⁵⁴Fe in the f7/2–p3/2–f5/2–p1/2 shell model with a Gaussian force, spin 0

⁵⁴Fe is modelled as six protons outside an inert ⁴⁸Ca core, in the finite basis of the orbits 0f7/2, 1p3/2, 0f5/2 and 1p1/2 at ε = 0, 3.5, 4.7 and 6 MeV. They interact only through the force v exp(−r₁₂²/(0.8 b)²), for oscillator orbitals of length b, with v = −32 MeV in spin singlets and 16 MeV in triplets. Bound E, the lowest of the 137 levels with spin I = 0.

Bounds are rounded outwards (lower ones down, upper ones up). Gaps come from the printed numbers, and each set of other percentages is rounded to sum to 100%, counting any unlisted rest.

Some diagonal elements of the interaction V, in MeV:
f7/2–f7/2, J = 0, 2, 4, 6: −1.26, −0.26, −0.09, −0.02
f7/2–p3/2, J = 2…5: −0.62, 0.10, −0.17, 0.27
f7/2–f5/2, J = 1…6: 0.64, 0.32, 0.28, −0.15, 0.18, −1.04
p3/2–p3/2, J = 0, 2: −1.16, −0.17
p3/2–f5/2, J = 1…4: 0.40, 0.10, 0.10, −0.36
f5/2–f5/2, J = 0, 2, 4: −0.78, −0.17, −0.02
Between J = 0 pairs in f7/2, p3/2, f5/2, p1/2, V ≈ [−1.26, −0.52, −1.64, −0.42; −0.52, −1.16, −0.50, −1.03; −1.64, −0.50, −0.78, −0.29; −0.42, −1.03, −0.29, −0.43].

Average over all determinants of (f7/2)⁶. Pair counts times means of the unrounded V are 15·(−0.1308) for f7/2–f7/2. With Σε = 0, this centroid, taken without regard to spin, is −1.96.

H is the sum over 15 pairs of V + (ε₁ + ε₂)/5, whose lowest eigenvalues are at least −2.428 (J = 0), −1.123 (J = 2), −0.620 (J = 4) and −0.557 (J = 6). So E ≥ 15·(−2.428) ≥ −36.42. By Yang's bound one pair state holds at most 6·16/(2·20) = 12/5 pairs, so filling the multiplets gives E ≥ (12/5)·(−2.428) + 12·(−1.123) + (3/5)·(−0.620) ≥ −19.68.

Minimizing ⟨H⟩ over two-body density matrices that obey necessary conditions gives a lower bound. Coupled to good angular momentum, the matrix has 94 entries, with ⟨I²⟩ = 0. D, Q and G require ⟨O†O⟩ ≥ 0 for O = aa, a†a† and a†a, and T1 and T2 require ⟨O†O + OO†⟩ ≥ 0 for a†a†a† and a†a†a, in blocks labelled by the rank of O. Where a row's optimum clearly violates a block not yet imposed, one is named.
conditions | blocks, largest size | E ≥ | gap | violated eigenvalue | time
D | 7, 8 | −22.717 | 1022% | G(1): −1.4 | 50 ms
DQ | 14, 8 | −22.717 | 1022% | G(1): −1.4 | 70 ms
DG | 15, 13 | −3.954 | 7.8% | T2(7/2): −0.0089 | 0.2 s
DQG | 22, 13 | −3.954 | 7.8% | T2(7/2): −0.0089 | 0.3 s
+T1 | 31, 28 | −3.954 | 7.8% | T2(7/2): −0.0089 | 0.7 s
+T2 | 41, 89 | −3.823 | 0.70% | – | 5 s
From above, seniority 0 (15 states, 20 ms) gives −3.697 and diagonalization (3,952 states, 0.3 s) gives −3.810. So −3.823 ≤ E ≤ −3.810 MeV, with the lower bound from the +T2 row, whose own certificate isn't printed. Gaps to that upper bound are shares of 1.850 MeV, the trial state's gain below the centroid.

In the trial state, the DQG certificate's squares make up its gap of 0.144 MeV (G 53%, D 47%). Of its 8 G blocks, these matter most. Listed, from unrounded values, are the lowest eigenvalue at the DQ optimum, the MeV lost if the block is dropped, its squares' value in the trial state, and the main transitions in its leading square (where that is well determined).
block | eigenvalue | loss | value | transitions
(1) | −1.41 | 5.2 | 0.03 | –
(3) | −1.15 | 0.35 | 0.02 | 38% p1/2→f7/2, 23% p3/2→f7/2, 19% f5/2→f7/2
(2) | −0.75 | 0.080 | 0.02 | 35% f5/2→f7/2, 16% p1/2→f5/2, 15% p3/2→f5/2
(5) | −0.72 | 0.050 | 0.01 | 39% f7/2→f7/2, 37% f5/2→f5/2, 24% p3/2→f7/2
(4) | −0.61 | 0.011 | 0.003 | 77% f5/2→f7/2, 11% p3/2→f7/2, 5% p1/2→f7/2

The orbits' occupations (uncertified), and the number of pairs in the fullest J = 0 state:
optimum | f7/2 | p3/2 | f5/2 | p1/2 | pairs
DQ | 3.63 | 0.58 | 1.60 | 0.20 | 8.01
DQG | 5.81 | 0.04 | 0.13 | 0.01 | 1.54
+T1 | 5.81 | 0.04 | 0.13 | 0.01 | 1.54
+T2 | 5.83 | 0.03 | 0.13 | 0.01 | 1.56
seniority 0 | 5.84 | 0.03 | 0.12 | 0.01 | 1.58
diagonalization | 5.84 | 0.03 | 0.12 | 0.01 | 1.56

The lowest level of each of these spins, with the same H, has these two lower bounds and upper bound:
I | DQG | +T2 | E ≤
0 | −3.96 | −3.83 | −3.81
2 | −3.89 | −3.74 | −2.60
4 | −3.62 | −3.37 | −2.47
6 | −3.13 | −2.71 | −2.45
8 | −2.09 | −1.12 | 1.43
10 | −0.22 | 1.10 | 1.36
Above the I = 0 level, I = 2 lies at 0.07 to 1.23, I = 4 lies at 0.44 to 1.36 and I = 6 lies at 1.10 to 1.38 MeV, and I = 8 and 10 lie above it too.